He₂³⁺ at a bond length of 8, lowest δu state: bounding the mean distance from a nucleus from both sides by a moment bootstrap

An electron moves around two fixed nuclei on the z axis: A, of charge 2, at z = −4, and B, of charge 2, at z = 4. Its distances are a from A and b from B. E is the lowest level with angular momentum 2 about the z axis that is odd in z. In atomic units, without the constant Coulomb energy between A and B,
  H = −∇²/2 + V, with V = −2/a − 2/b.
Take it as known from a trial state that E ≤ −0.427592. The trial state's other means are not bounds, however. The task is to bound the mean distance from a nucleus in the exact state, without a basis set.

The configurations are |a − b| ≤ 8 ≤ a + b. Let c = (a² + b² − 64)/(2ab), the cosine of the angle between the directions to A and B. Also z = (a² − b²)/16. The lowest state is unique and has no nodes beyond those that its symmetry forces, so it is χ times a function of a and b that is symmetric in a and b, where χ = (x + iy)²z. As ∇²χ = 0, ∇²(χf) = χΔf, where Δf = ∇²f + 2∇χ·∇f/χ. Then
  |∇a|² = 1, |∇b|² = 1, ∇a·∇b = c, Δa = 8/(az) + 8/a, Δb = 8/b − 8/(bz).
The quantity to bound is the mean of O = a/2 + b/2. In the trial state, which comes from a large variational calculation, this mean is about 6.779 (computed).

Let ψ be the lowest state, ⟨X⟩ the mean of X with weight |ψ|², and g = ∇ ln(ψ/χ). For any function f, ⟨f(H − E)⟩ = 0, which after integrating by parts reads
  ⟨f|g|²/2 + f(V − E) − Δf/4⟩ = 0.
For any vector field Y, integrating by parts gives
  ⟨Y·g + div Y/2⟩ = 0,
where div includes the weight |χ|², so that div(h∇v) = ∇h·∇v + hΔv. Here Y and ∇f must stay bounded near the charges, have no jumps, and grow at most like a power, so that no boundary term is left. The bootstrap keeps a few of these identities, forgets that they come from a wave function, and allows any probability distribution of the configuration and of g that satisfies them. The bound is the most extreme mean of any allowed distribution. An identity that this distribution already satisfies can't improve it alone. One that it violates may not either, if other distributions tie with it. To prove a bound, add the identities with multipliers, so that f and Y become sums. Completing the square in g gives
  ⟨f(V − E) − Δf/4 + div Y/2 − |Y|²/(2f)⟩ ≤ 0, provided that f ≥ 0.
As f ≥ 0, this stays true with E raised to −0.427592. Call the function in these brackets U. Then if O + U ≥ C everywhere, ⟨O⟩ ≥ C, and if O − U ≤ C everywhere, ⟨O⟩ ≤ C. “Proved” means that this was verified rigorously for all configurations by Bernstein subdivision. Proved bounds are rounded outwards. Limits are for ε → 0⁺, and a vanishing probability can still add to a mean that is large there. The distributions are rounded, so they meet even the kept identities only to within about 3% of their terms.

Each round scans a list of 16 simple identities for single additions, taking each f with its matching Y. It also looks for groups, by adding all the identities up to some degree and, if they gain, dropping the least useful in turn. It sets aside additions that gain too little, are numerically doubtful, or would bring more than 6 new identities or 14 in all. Of the rest it keeps the one with the largest estimate of ln(old gap/new gap)/(n + 1), even if another has a better bound. Here n is the number of identities added, and the gap is to the trial state's mean of O. Any other additions shown are picked afterwards, and only if their bounds are worse and don't nearly tie. The tests on the distributions also come afterwards, and play no part in the choice.

First the lower bound. Start with (1) and (2):
  (1) f = 1: ⟨|g|²⟩/2 − 2⟨1/a⟩ − 2⟨1/b⟩ − E = 0.
  (2) Y = ∇a + ∇b: ⟨∇a·g⟩ + ⟨∇b·g⟩ + 4⟨1/(az)⟩ − 4⟨1/(bz)⟩ + 4⟨1/a⟩ + 4⟨1/b⟩ = 0.
With f = 1 and Y = ∇a + ∇b, ⟨O⟩ ≥ 4.92 is proved.

Round 1. Some of the candidate identities:
  (3) f = a + b: ⟨(a + b)|g|²⟩/2 − 2⟨1/(az)⟩ + 2⟨1/(bz)⟩ − 2⟨1/a⟩ − 2⟨1/b⟩ − 4 − 2⟨a/b⟩ − 2⟨b/a⟩ − E⟨a + b⟩ = 0.
  (4) Y = a∇b + b∇a: ⟨b∇a·g⟩ + ⟨a∇b·g⟩ − 4⟨a/(bz)⟩ + 4⟨b/(az)⟩ + 4⟨a/b⟩ + 4⟨b/a⟩ + ⟨c⟩ = 0.
  (5) Y = a∇a + b∇b: ⟨a∇a·g⟩ + ⟨b∇b·g⟩ + 9 = 0.
  (6) f = a² + b²: ⟨(a² + b²)|g|²⟩/2 − 9 − 2⟨a²/b⟩ − 2⟨a⟩ − 2⟨b²/a⟩ − 2⟨b⟩ − E⟨a² + b²⟩ = 0.
  (7) Y = a²∇b + b²∇a: ⟨b²∇a·g⟩ + ⟨a²∇b·g⟩ − 4⟨a²/(bz)⟩ + 4⟨b²/(az)⟩ + 4⟨a²/b⟩ + 4⟨b²/a⟩ + ⟨ac⟩ + ⟨bc⟩ = 0.
  (8) Y = a²∇a + b²∇b: ⟨a²∇a·g⟩ + ⟨b²∇b·g⟩ + 4⟨a/z⟩ − 4⟨b/z⟩ + 5⟨a⟩ + 5⟨b⟩ = 0.
  (9) f = ab: ⟨ab|g|²⟩/2 + 2⟨a/(bz)⟩ − 2⟨b/(az)⟩ − 2⟨a/b⟩ − 2⟨b/a⟩ − 2⟨a⟩ − 2⟨b⟩ − ⟨c⟩/2 − E⟨ab⟩ = 0.
  (10) Y = ab∇a + ab∇b: ⟨ab∇a·g⟩ + ⟨ab∇b·g⟩ − 4⟨a/z⟩ + 4⟨b/z⟩ + ⟨a(9 + c)⟩/2 + ⟨b(9 + c)⟩/2 = 0.
Adding identities to those kept so far would give (computed):
  (6), (7) and (8): ⟨O⟩ ≥ 6.19
  (3), (4) and (5): ⟨O⟩ ≥ 6.30
  (9) and (10): no gain (meaning under about 1% of what is left to gain)
Keep (3), (4) and (5). Leaving one of them out would give, for example (computed):
  (3) and (4) alone: ⟨O⟩ ≥ 5.89
  (3) and (5) alone: ⟨O⟩ ≥ 5.57
With f = 43.5 + 0.01a + 0.01b and Y = (22 − a + 1.1b)∇a + (22 + 1.1a − b)∇b, ⟨O⟩ ≥ 6.29 is proved.
The allowed distribution with the smallest ⟨O⟩ is about this one (computed), which no wave function has:
  probability 0.86 at a = 9.57, b = 3.79 (on the side of B), with g = −0.38∇a − 0.659∇b
  probability 0.14 at a = 5.5, b = 2.5 (between A and B, on the side of B), with g = −0.442∇a − 0.586∇b

Round 2. Some of the candidate identities, tested on this distribution with E = −0.427592:
  (6) as above.
    Here the left side is 39.6 − 9.0 − 45.0 − 18.0 − 2.9 − 7.2 + 41.1 ≈ −1.4.
  (8) as above.
    Here the left side is −59.3 − 11.0 + 8.9 − 3.6 + 45.0 + 18.0 ≈ −2.0.
  (7) as above.
    Here the left side is −9.3 − 69.8 − 21.7 + 1.5 + 89.9 + 5.8 + 4.0 + 1.5 ≈ 1.9.
  (9) as above.
    Here the left side is 13.6 + 1.3 − 0.2 − 5.0 − 0.8 − 18.0 − 7.2 − 0.2 + 14.2 ≈ −2.3.
  (10) as above.
    Here the left side is −23.5 − 27.7 − 8.9 + 3.6 + 42.5 + 17.0 ≈ 3.0.
  (11) f = a³ + b³: ⟨(a³ + b³)|g|²⟩/2 − 6⟨a/z⟩ + 6⟨b/z⟩ − 15⟨a⟩/2 − 15⟨b⟩/2 − 2⟨a³/b⟩ − 2⟨a²⟩ − 2⟨b³/a⟩ − 2⟨b²⟩ − E⟨a³ + b³⟩ = 0.
    Here the left side is 348 − 13 + 5 − 68 − 27 − 416 − 166 − 11 − 26 + 353 ≈ −21.
  (12) Y = a³∇b + b³∇a: ⟨b³∇a·g⟩ + ⟨a³∇b·g⟩ − 4⟨a³/(bz)⟩ + 4⟨b³/(az)⟩ + 4⟨a³/b⟩ + 4⟨b³/a⟩ + 3⟨a²c⟩/2 + 3⟨b²c⟩/2 = 0.
    Here the left side is −35 − 666 − 190 + 5 + 833 + 21 + 62 + 9 ≈ 39.
  (13) Y = a³∇a + b³∇b: ⟨a³∇a·g⟩ + ⟨b³∇b·g⟩ + 4⟨a²/z⟩ − 4⟨b²/z⟩ + 11⟨a²⟩/2 + 11⟨b²⟩/2 = 0.
    Here the left side is −570 − 41 + 77 − 13 + 456 + 73 ≈ −18.
Adding identities to those kept so far would give (computed):
  (6), (7) and (8): ⟨O⟩ ≥ 6.51
  (9) and (10): ⟨O⟩ ≥ 6.41
  (11), (12) and (13): ⟨O⟩ ≥ 6.50
Keep (6), (7) and (8). Leaving one of them out would give, for example (computed):
  (6) and (8) alone: ⟨O⟩ ≥ 6.49
  (6) and (7) alone: ⟨O⟩ ≥ 6.42
With f = 71.8 − 4.17a − 4.17b + 0.13a² + 0.13b² and Y = (32.7 − 3a − 0.6b + 0.1a² + 0.02b²)∇a + (32.7 − 0.6a − 3b + 0.02a² + 0.1b²)∇b, ⟨O⟩ ≥ 6.5 is proved.
The allowed distribution with the smallest ⟨O⟩ is about this one (computed), which no wave function has:
  probability 0.817 at a = 8.81, b = 4.53 (on the side of B), with g = −0.405∇a − 0.602∇b
  probability 0.1 at a = 11.26, b = 3.26 (on the axis, on the side of B), with g = −0.338∇a − 0.679∇b
  probability 0.083 at a = 6.7, b = 1.3 (between A and B, on the side of B), with g = −0.367∇a − 0.581∇b
  probability 0.73ε² at a = 1/ε + 8, b = 1/ε (far away, on the axis, on the side of B), with g = −0.462∇a − 0.462∇b

Round 3. Some of the candidate identities, tested on this distribution with E = −0.427592:
  (10) as above.
    Here the left side is −25.9 − 29.8 − 9.5 + 4.5 + 41.8 + 19.5 ≈ 0.6.
  (11) as above.
    Here the left side tends to +∞.
  (12) as above.
    Here the left side tends to −∞.
  (13) as above.
    Here the left side tends to −∞.
  (9) as above.
    Here the left side is 14.2 + 1.3 − 0.3 − 4.7 − 0.9 − 17.8 − 8.3 − 0.2 + 16.1 ≈ −0.6.
Adding identities to those kept so far would give (computed):
  (10): no gain
  (11), (12) and (13): ⟨O⟩ ≥ 6.635
  (9) and (10): no gain
Keep (11), (12) and (13). Leaving one of them out would give, for example (computed):
  (11) and (13) alone: ⟨O⟩ ≥ 6.603
  (11) and (12) alone: ⟨O⟩ ≥ 6.619
With f = 112.4 − 3.08a − 3.08b − 0.15a² − 0.15b² + 0.01a³ + 0.01b³ and Y = (57.4 − 3.6a − 2b − 0.04a² + 0.31b² + 0.007a³ − 0.014b³)∇a + (57.4 − 2a − 3.6b + 0.31a² − 0.04b² − 0.014a³ + 0.007b³)∇b, ⟨O⟩ ≥ 6.631 is proved.

Round 4. Some of the candidate identities:
  (14) f = a²b + ab²: ⟨(a²b + ab²)|g|²⟩/2 + 2⟨a²/(bz)⟩ + 4⟨a/z⟩ − 2⟨b²/(az)⟩ − 4⟨b/z⟩ − 2⟨a²/b⟩ − 9⟨a⟩/2 − 2⟨b²/a⟩ − 9⟨b⟩/2 − 2⟨a²⟩ − 4⟨ab⟩ − ⟨ac⟩ − 2⟨b²⟩ − ⟨bc⟩ − E⟨a²b + ab²⟩ = 0.
  (15) Y = a²b∇b + ab²∇a: ⟨ab²∇a·g⟩ + ⟨a²b∇b·g⟩ − 4⟨a²/z⟩ + 4⟨b²/z⟩ + 9⟨a²⟩/2 + 9⟨b²⟩/2 + 2⟨abc⟩ = 0.
  (16) Y = a²b∇a + ab²∇b: ⟨a²b∇a·g⟩ + ⟨ab²∇b·g⟩ + 10⟨ab⟩ + ⟨a²c⟩/2 + ⟨b²c⟩/2 = 0.
Adding identities to those kept so far would give (computed):
  (14), (15) and (16): ⟨O⟩ ≥ 6.667
  (16): ⟨O⟩ ≥ 6.659
  (9) and (14): ⟨O⟩ ≥ 6.702
  (10): ⟨O⟩ ≥ 6.644
  (9) and (10): ⟨O⟩ ≥ 6.654
Keep (9) and (14). Leaving one of them out would give, for example (computed):
  (9) alone: ⟨O⟩ ≥ 6.638
  (14) alone: ⟨O⟩ ≥ 6.648
With f = 123.2 − 3.83a − 3.83b + 0.18a² − 0.8ab + 0.18b² − 0.006a³ + 0.023a²b + 0.023ab² − 0.006b³ and Y = (68.67 − 7.1a − 1.27b + 0.35a² + 0.11b² − 0.007a³ − 0.005b³)∇a + (68.67 − 1.27a − 7.1b + 0.11a² + 0.35b² − 0.005a³ − 0.007b³)∇b, ⟨O⟩ ≥ 6.698 is proved.

Now the upper bound. Start with (1) and (2).
No bound is found with these alone, so the search first adds (3) and (4).
With f = −5.9 + 2.9a + 2.9b and Y = (2.6 + 1.7b)∇a + (2.6 + 1.7a)∇b, ⟨O⟩ ≤ 7.17 is proved.
The allowed distribution with the largest ⟨O⟩ is about this one (computed), which no wave function has:
  probability 0.55 at a = 12.7, b = 4.7 (on the axis, on the side of B), with g = −0.238∇a − 0.543∇b
  probability 0.45 at a = 6.5, b = 3.9 (on the side of B), with g = −0.38∇a − 0.563∇b

Round 1. Some of the candidate identities, tested on this distribution with E = −0.427592:
  (9) as above.
    Here the left side is 12.3 + 1.2 − 0.4 − 4.5 − 0.9 − 19.8 − 8.7 − 0.2 + 18.9 ≈ −2.1.
  (10) as above.
    Here the left side is −29.1 − 31.5 − 10.1 + 5.3 + 47.9 + 20.7 ≈ 3.2.
  (6) as above.
    Here the left side is 36.0 − 9.0 − 47.5 − 19.8 − 4.0 − 8.7 + 54.2 ≈ 1.2.
  (7) as above.
    Here the left side is −11.6 − 79.1 − 20.2 + 2.9 + 95.0 + 8.0 + 6.6 + 2.4 ≈ 4.0.
  (8) as above.
    Here the left side is −75.1 − 13.0 + 10.1 − 5.3 + 49.6 + 21.7 ≈ −12.0.
  (5) as above.
    Here the left side is −6.35 − 2.92 + 9.00 ≈ −0.27.
Adding identities to those kept so far would give (computed):
  (9) and (10): no gain
  (6), (7) and (8): ⟨O⟩ ≤ 6.88
  (5): ⟨O⟩ ≤ 7.11
Keep (6), (7) and (8). Leaving one of them out would give, for example (computed):
  (6) and (8) alone: ⟨O⟩ ≤ 7.12
  (6) and (7) alone: ⟨O⟩ ≤ 6.94
With f = 11.78 + 1.53a + 1.53b + 0.195a² + 0.195b² and Y = (9.1 + 0.8b + 0.03a² + 0.15b²)∇a + (9.1 + 0.8a + 0.15a² + 0.03b²)∇b, ⟨O⟩ ≤ 6.887 is proved.
The allowed distribution with the largest ⟨O⟩ is about this one (computed), which no wave function has:
  probability 0.805 at a = 8.73, b = 4.57 (on the side of B), with g = −0.356∇a − 0.551∇b
  probability 0.15 at a = 13, b = 5 (on the axis, on the side of B), with g = −0.284∇a − 0.591∇b
  probability 0.045 at a = 7, b = 1 (between A and B, on the side of B), with g = −0.341∇a − 0.654∇b
  probability 0.6ε² at a = 1/ε + 8, b = 1/ε (far away, on the axis, on the side of B), with g = −0.462∇a − 0.462∇b
  probability 0.0025ε at a = 8 + ε, b = ε (at B), with g = −0.302∇a − 0.688∇b

Round 2. Some of the candidate identities, tested on this distribution with E = −0.427592:
  (11) as above.
    Here the left side tends to +∞.
  (13) as above.
    Here the left side tends to −∞.
  (5) as above.
    Here the left side is −5.72 − 3.24 + 9.00 ≈ 0.04.
  (12) as above.
    Here the left side tends to −∞.
  (10) as above.
    Here the left side is −27.8 − 31.6 − 9.4 + 4.6 + 44.1 + 21.2 ≈ 1.1.
  (14) as above.
    Here the left side tends to +∞.
  (15) as above.
    Here the left side tends to −∞.
  (16) as above.
    Here the left side tends to −∞.
Adding identities to those kept so far would give (computed):
  (5): ⟨O⟩ ≤ 6.828
  (11), (12) and (13): ⟨O⟩ ≤ 6.791
  (10): ⟨O⟩ ≤ 6.855
  (14), (15) and (16): ⟨O⟩ ≤ 6.849
Keep (11), (12) and (13). Leaving one of them out would give, for example (computed):
  (11) and (13) alone: ⟨O⟩ ≤ 6.809
  (11) and (12) alone: ⟨O⟩ ≤ 6.793
With f = 0.049 + 1.681a + 1.681b + 0.176a² + 0.176b² + 0.0074a³ + 0.0074b³ and Y = (3.56 + 0.77b + 0.113a² + 0.095b² − 0.0024a³ + 0.008b³)∇a + (3.56 + 0.77a + 0.095a² + 0.113b² + 0.008a³ − 0.0024b³)∇b, ⟨O⟩ ≤ 6.7914 is proved.
The allowed distribution with the largest ⟨O⟩ is about this one (computed), which no wave function has:
  probability 0.697 at a = 8.45, b = 4.02 (on the side of B), with g = −0.371∇a − 0.564∇b
  probability 0.19 at a = 12.1, b = 7.2 (on the side of B), with g = −0.352∇a − 0.552∇b
  probability 0.072 at a = 10.1, b = 2.1 (on the axis, on the side of B), with g = −0.313∇a − 0.633∇b
  probability 0.041 at a = 6.3, b = 1.7 (between A and B, on the side of B), with g = −0.396∇a − 0.634∇b

Round 3. Some of the candidate identities, tested on this distribution with E = −0.427592:
  (14) as above.
    Here the left side is 213 + 10 + 9 − 1 − 4 − 41 − 41 − 4 − 20 − 173 − 169 − 4 − 43 − 2 + 272 ≈ 2.
  (15) as above.
    Here the left side is −149 − 319 − 84 + 20 + 390 + 97 + 44 ≈ −1.
  (16) as above.
    Here the left side is −283 − 167 + 422 + 22 + 6 ≈ 0.
  (10) as above.
    Here the left side is −27.6 − 31.6 − 9.3 + 4.4 + 43.4 + 20.8 ≈ 0.1.
  (5) as above.
    Here the left side is −5.75 − 3.23 + 9.00 ≈ 0.02.
Adding identities to those kept so far would give (computed):
  (14), (15) and (16): ⟨O⟩ ≤ 6.7867
  (10): ⟨O⟩ ≤ 6.7908
  (5): ⟨O⟩ ≤ 6.7898
Keep (14), (15) and (16). Leaving one of them out would give, for example (computed):
  (14) and (16) alone: ⟨O⟩ ≤ 6.7889
  (14) and (15) alone: ⟨O⟩ ≤ 6.7883
With f = −6.593 + 1.093a + 1.093b + 0.1115a² + 0.1115b² + 0.0092a³ + 0.0092a²b + 0.0092ab² + 0.0092b³ and Y = (−0.91 + 0.51b + 0.092a² + 0.043b² − 0.0017a³ + 0.004a²b + 0.006ab² + 0.0084b³)∇a + (−0.91 + 0.51a + 0.043a² + 0.092b² + 0.0084a³ + 0.006a²b + 0.004ab² − 0.0017b³)∇b, ⟨O⟩ ≤ 6.787 is proved.
The allowed distribution with the largest ⟨O⟩ is about this one (computed), which no wave function has:
  probability 0.542 at a = 8.72, b = 4.4 (on the side of B), with g = −0.371∇a − 0.558∇b
  probability 0.2 at a = 12.04, b = 6.71 (on the side of B), with g = −0.361∇a − 0.556∇b
  probability 0.19 at a = 7.4, b = 2.5 (on the side of B), with g = −0.358∇a − 0.614∇b
  probability 0.058 at a = 10, b = 2 (on the axis, on the side of B), with g = −0.3∇a − 0.629∇b
  probability 0.01 at a = 9.4, b = 4.8 (on the side of B), with g = −0.367∇a − 0.557∇b

Round 4. Some of the candidate identities, tested on this distribution with E = −0.427592:
  (5) as above.
    Here the left side is −5.78 − 3.24 + 9.00 ≈ −0.02.
  (10) as above.
    Here the left side is −27.8 − 31.8 − 9.2 + 4.3 + 43.6 + 20.7 ≈ −0.2.
  (9) as above.
    Here the left side is 14.0 + 1.2 − 0.2 − 4.6 − 0.9 − 18.4 − 8.7 − 0.2 + 18.0 ≈ 0.2.
Adding identities to those kept so far would give (computed):
  (5): ⟨O⟩ ≤ 6.7866
  (10): ⟨O⟩ ≤ 6.7853
  (9): ⟨O⟩ ≤ 6.7852
Keep (9). With f = −5.8827 + 0.749a + 0.749b + 0.0566a² + 0.07ab + 0.0566b² + 0.0129a³ + 0.01a²b + 0.01ab² + 0.0129b³ and Y = (−1.427 + 0.28b + 0.086a² + 0.031b² − 0.001a³ + 0.004a²b + 0.008ab² + 0.01b³)∇a + (−1.427 + 0.28a + 0.031a² + 0.086b² + 0.01a³ + 0.008a²b + 0.004ab² − 0.001b³)∇b, ⟨O⟩ ≤ 6.7855 is proved.

Together, 6.698 ≤ ⟨O⟩ ≤ 6.7855.